Exactly solvable pieces for the spin-1/2 Heisenberg model on the bilayer triangular lattice, J = (3/4, 1)

Spins 1/2 sit on the infinite bilayer triangular lattice. Its 2D cell has two sites (A1, A2), and A1(1,0) is A1 shifted by (1,0) cells. Each cell's seven bonds form two symmetry classes:
class 1, J₁ = 3/4: A1–A1(1,0), A1–A1(0,1), A1–A1(1,−1), A2–A2(1,0), A2–A2(0,1), A2–A2(1,−1) (in a layer, making separate nets)
class 2, J₂ = 1: A1–A2 (rungs, making dimers)
H = Σ J Sᵢ·Sⱼ counts each bond once, with ħ = 1. Bound the ground-state energy per site, e.

Decimal bounds are rounded outwards (lower ones down, upper ones up). Gaps and percentages come from the printed numbers.

Let cₖ be the mean of ⟨S·S⟩ over class k. The classes have 3 and 1/2 bonds per site, so e = (9/4)c₁ + (1/2)c₂. An operator inequality on a small piece, averaged over its symmetry copies, constrains c₁ and c₂ in any state. Minimizing e under such constraints gives a lower bound. A piece's sites are numbered as listed, and a sum of spins shares its letter with its quantum number.

Single bonds allow −3/4 ≤ c₁, c₂ ≤ 1/4, so e ≥ −33/16, with the optimum c = (−3/4, −3/4).

Stars.
(a) On the four-arm star {A1, A2, A1(1,0), A1(−1,0), A1(0,1)}, K = S₂+S₃+S₄+S₅ and T = S₁+K give S₁·K = (1/2)T(T+1) − (1/2)K(K+1) − 3/8, with minimum −3/2 at (K, T) = (2, 3/2) (next −1 at (1, 1/2), then 0 at (0, 1/2)). Its bonds 1–3, 1–4, 1–5 (class 1) and 1–2 (class 2) give 3c₁ + c₂ ≥ −3/2, which the last optimum's −3 violates.
(b) On the seven-arm star {A1, A2, A1(1,0), A1(−1,0), A1(0,1), A1(0,−1), A1(1,−1), A1(−1,1)}, K = S₂+…+S₈ and T = S₁+K give S₁·K = (1/2)T(T+1) − (1/2)K(K+1) − 3/8, with minimum −9/4 at (K, T) = (7/2, 3) (next −7/4 at (5/2, 2), then −5/4 at (3/2, 1)). Its bonds 1–3, 1–4, 1–5, 1–6, 1–7, 1–8 (class 1) and 1–2 (class 2) give 6c₁ + c₂ ≥ −9/4, which the last optimum's −21/4 violates.
By (a) and (b), e = (1/4)(3c₁ + c₂) + (1/4)(6c₁ + c₂) ≥ −3/8 − 9/16 = −15/16, now at c = (−1/4, −3/4).

Simplices.
(c) On the triangle {A1, A1(1,0), A1(0,1)}, T = S₁+S₂+S₃ gives S₁·S₂ + S₁·S₃ + S₂·S₃ = (1/2)T(T+1) − 9/8, with minimum −3/4 at T = 1/2 (next 3/4 at 3/2). Its three bonds of class 1 give 3c₁ ≥ −3/4, which the last optimum's −3/4 just meets.
They gain nothing, as c = (−1/4, −3/4) still satisfies the one inequality kept for these pieces.

Complete multipartite pieces.
(d) On the square {A1, A1(1,0), A1(0,1), A1(1,−1)} (opposite corners first), K = S₁+S₂, L = S₃+S₄ and T = K+L give K·L = (1/2)T(T+1) − (1/2)L(L+1) − (1/2)K(K+1), with minimum −2 at (K, L, T) = (1, 1, 0) (next −1 at (1, 1, 1)). Its four bonds of class 1 give 4c₁ ≥ −2, which the last optimum's −1 satisfies.
They gain nothing, as c = (−1/4, −3/4) still satisfies both inequalities kept for these pieces. The other is 2c₁ + 2c₂ ≥ −2, from equal weights on the square {A1, A2(1,0), A2, A1(1,0)} (opposite corners first).

Pieces with weighted inner bonds.
(e) On the 8-site piece {A1, A2, A1(1,0), A1(0,1), A1(−1,0), A1(−1,1), A1(0,−1), A1(1,−1)}, K = S₃+S₄, L = S₅+S₆, M = S₇+S₈, N = S₂+K+L+M and T = S₁+N give 2S₁·N + S₇·S₈ + S₅·S₆ + S₃·S₄ = T(T+1) − N(N+1) + (1/2)M(M+1) + (1/2)L(L+1) + (1/2)K(K+1) − 3, with minimum −15/4 at (K, L, M, N, T) = (0, 0, 0, 1/2, 0), (0, 0, 1, 3/2, 1), (0, 1, 1, 5/2, 2) and (1, 1, 1, 7/2, 3) (next −11/4), up to swapping like groups of sites. Its bonds 1–3, 1–4, 1–5, 1–6, 1–7, 1–8, 3–4, 5–6, 7–8 (class 1) and 1–2 (class 2), counted with their weights, give 15c₁ + 2c₂ ≥ −15/4, which the last optimum's −21/4 violates.
By c₂ ≥ −3/4 and (e), e = (1/5)c₂ + (3/20)(15c₁ + 2c₂) ≥ −3/20 − 9/16 = −57/80, now at c = (−3/20, −3/4).

Trial states give upper bounds.
Point the spins in a plane, with A1 at 0°, A2 at 180°, and turn them by 120° and 240° per cell along the two axes. Then c₁ = (1/4)cos 120° and c₂ = (1/4)cos 180°, so e ≤ −13/32 = −0.40625.
Put A2 down and A1 up, reversing with each step along the second axis. Then 4 of 6 and 1 of 1 bonds are antiparallel, so c = (−1/12, −1/4) and e ≤ −5/16 = −0.3125.
On each antiparallel bond, with i up and j down, now apply exp(−2iθ SˣᵢSʸⱼ), and write s = sin θ, u = cos θ. These gates commute, and a partner of spin S shortens a site's mean spin by u^(2S). Summing 2S over a site's partners gives m = 5. With g = uᵐ⁻¹, a gated bond's ⟨S·S⟩ is multiplied by gᵢgⱼ + s(gᵢ + gⱼ), and any other's by u^(2S) for each partner that its ends don't share:
  c₁ = (1/12)u⁶ − (1/6)u⁸ − (1/3)su⁴
  c₂ = −(1/4)u⁸ − (1/2)su⁴
At s = 0.27, c ≈ (−0.1341, −0.3007) and e ≤ −0.4520.
Or isolate the bond {A1, A2}, repeated in every cell. Rotation-averaged ground states make all other bonds vanish. So e ≤ (−3/4)/2 = −3/8 = −0.375.

Each row keeps the pieces above it, except in the last column. Gaps run from the exact fractions above to the −0.4520 of the gated state, relative to its magnitude.
pieces added | inequalities kept for these pieces (the strongest for each left side) | e ≥ | gap | e ≥ from these and single bonds
single bonds | 4 | −2.0625 | 356% | −2.0625
stars | 5 | −0.9375 | 107% | −0.9375
simplices | 1 | −0.9375 | 107% | −0.9375
complete multipartite pieces | 2 | −0.9375 | 107% | −1.3750
pieces with weighted inner bonds | 10 | −0.7125 | 58% | −0.7125
The last column also rests on:
  for simplices, e = (1/2)c₂ + (3/4)(3c₁) ≥ −3/8 − 9/16 = −15/16
  for complete multipartite pieces, e = (7/16)(4c₁) + (1/4)(2c₁ + 2c₂) ≥ −7/8 − 1/2 = −11/8
Of the inequalities kept in all rows together, twelve aren't printed above, as no bound in the table needs them.

So −0.7125 ≤ e ≤ −0.4520. The gated state leaves slack 0.4493 in c₂ ≥ −3/4 and 1.1371 in (e). Multiplied by 1/5 and 3/20, that is 34.5% and 65.5% of the gap of 0.2605. With e ≤ −0.4520, single bonds and the lettered inequalities force −0.250 ≤ c₁ ≤ −0.034; c₂ ≤ 0.221.

Varying J₁ alone also uses:
  15c₁ ≥ −13/4, from weights 2 (1–2, 1–3, 1–4, 1–5, 1–6, 1–7) and 1 (2–3, 4–5, 6–7) on the three-triangle windmill {A1, A1(1,0), A1(0,1), A1(−1,0), A1(−1,1), A1(0,−1), A1(1,−1)}
The bound is then a broken line:
J₁ | optimal c | e ≥
0 to 5/4 | (−3/20, −3/4) | −3/8 − (9/20)J₁
5/4 to 2 | (−13/60, −1/4) | −1/8 − (13/20)J₁